A waveguide of width 2 with two bulges

x | 0 | 4 | 10 | 16 | 18 | 21 | 25
ceiling | 2 | 3 | 3 | 2 | 3 | 1 | 2
floor | 0 | 0 | 0 | 0 | 0 | 0 | 0

Two hard walls run straight between these heights, and level beyond them. Bound the eigenvalues λₙ of −∇² below the continuum.

Bounds are rounded outwards (lower ones down, upper ones up), and all levels with the potential V are rounded down. Gaps and percentages come from the printed numbers.

The continuum's edge is π²/4 = 2.467401. A cross-section of width w costs at least V = π²/w², so the lowest level of −f″ + Vf is a lower bound. Trial states f(x) times the local transverse ground state instead see W = V + (π²(a² + ab + b²)/3 + (a − b)²/4)/w², where a and b are the floor's and ceiling's slopes. So every level of −f″ + Wf is an upper bound (Born–Huang).

x | w | a, b | Ww²
0 to 4 | 2 to 3 | 0, 1/4 | 49π²/48 + 1/64 = 10.09
4 to 10 | 3 | 0, 0 | π² = 9.870
10 to 16 | 3 to 2 | 0, −1/6 | 109π²/108 + 1/144 = 9.968
16 to 18 | 2 to 3 | 0, 1/2 | 13π²/12 + 1/16 = 10.75
18 to 21 | 3 to 1 | 0, −2/3 | 31π²/27 + 1/9 = 11.44
21 to 25 | 1 to 2 | 0, 1/4 | 49π²/48 + 1/64 = 10.09

At the energy edge − κ², the solution that decays on the left starts with f′/f = κ. By Sturm, a level lies lower exactly if f has a node or ends with f′/f < −κ. In unit steps, integrate with each step's least V at κ = 1.2, and with its largest W at κ = 1.1. The integration carries unrounded values.

to x | w there | least V | f′/f | largest W | f′/f
1 | 9/4 | 1.950 | 0.992 | 2.523 | 1.122
2 | 5/2 | 1.579 | 0.793 | 1.993 | 0.900
3 | 11/4 | 1.305 | 0.607 | 1.615 | 0.675
4 | 3 | 1.097 | 0.423 | 1.334 | 0.452
5 | 3 | 1.097 | 0.347 | 1.097 | 0.191
6 | 3 | 1.097 | 0.310 | 1.097 | 0.018
7 | 3 | 1.097 | 0.290 | 1.097 | −0.150
8 | 3 | 1.097 | 0.279 | 1.097 | −0.380
9 | 3 | 1.097 | 0.272 | 1.097 | −0.919
10 | 3 | 1.097 | 0.268 | 1.097 | −37.8
11 | 17/6 | 1.097 | 0.266 | 1.242 | node
12 | 8/3 | 1.229 | 0.365 | 1.402 | –
13 | 5/2 | 1.388 | 0.518 | 1.595 | –
14 | 7/3 | 1.579 | 0.685 | 1.831 | –
15 | 13/6 | 1.813 | 0.849 | 2.123 | –
16 | 2 | 2.102 | 1.011 | 2.492 | –
17 | 5/2 | 1.579 | 0.796 | 2.689 | –
18 | 3 | 1.097 | 0.486 | 1.721 | –
19 | 7/3 | 1.097 | 0.375 | 2.102 | –
20 | 5/3 | 1.813 | 0.772 | 4.119 | –
21 | 1 | 3.553 | 1.544 | 11.443 | –
22 | 5/4 | 6.317 | 2.291 | 10.091 | –
23 | 3/2 | 4.386 | 1.843 | 6.458 | –
24 | 7/4 | 3.223 | 1.498 | 4.485 | –
25 | 2 | 2.467 | 1.224 | 3.295 | –

The first ends above −1.2 with no node, so no level is below 1.027. The second has a node, so λ₁ ≤ 1.258. These and finer steps give these levels, where with V only the first is a bound:

step | levels with V | with W
1 | 1.164, 1.354, 1.553, 1.631, 1.915, 2.192, 2.4383 | 1.196, 1.460, 1.790, 2.106, 2.3809
1/4 | 1.174, 1.386, 1.670, 1.753, 1.981, 2.275 | 1.185, 1.421, 1.727, 2.014, 2.114, 2.359
1/32 | 1.177, 1.397, 1.688, 1.817, 2.002, 2.299 | 1.182, 1.410, 1.710, 1.970, 2.055, 2.333

Cutting off a lead 1.5 widths down with a Robin wall of coefficient κ leaves a tail that costs at least its threshold minus κ². So λₙ is at least the smaller of that and the cut region's n-th level, which finite elements bound by Lehmann–Goerisch. The same functions, with tails that decay at the rate κ, give upper bounds. Binding is the edge minus the upper bound.

n | κ | lower | upper | binding/edge | gap/binding
1 | 1.134 | 1.18019 | 1.18020 | 52.2% | 0.00078%
2 | 1.029 | 1.40693 | 1.40694 | 43.0% | 0.00094%
3 | 0.8731 | 1.70493 | 1.70494 | 30.9% | 0.0013%
4 | 0.7368 | 1.92438 | 1.92439 | 22.0% | 0.0018%
5 | 0.6615 | 2.02968 | 2.02969 | 17.7% | 0.0023%
6 | 0.3836 | 2.32016 | 2.32018 | 5.97% | 0.014%

Neumann cuts at x = 0 and 25 leave level 7 at or above 2.603, so exactly six levels lie below the edge. Of the binding energies of the first six, in steps of 1/32, V gives 100%, 101%, 102%, 120%, 106% and 114%, and W gives 100%, 100%, 99%, 92%, 94% and 91%.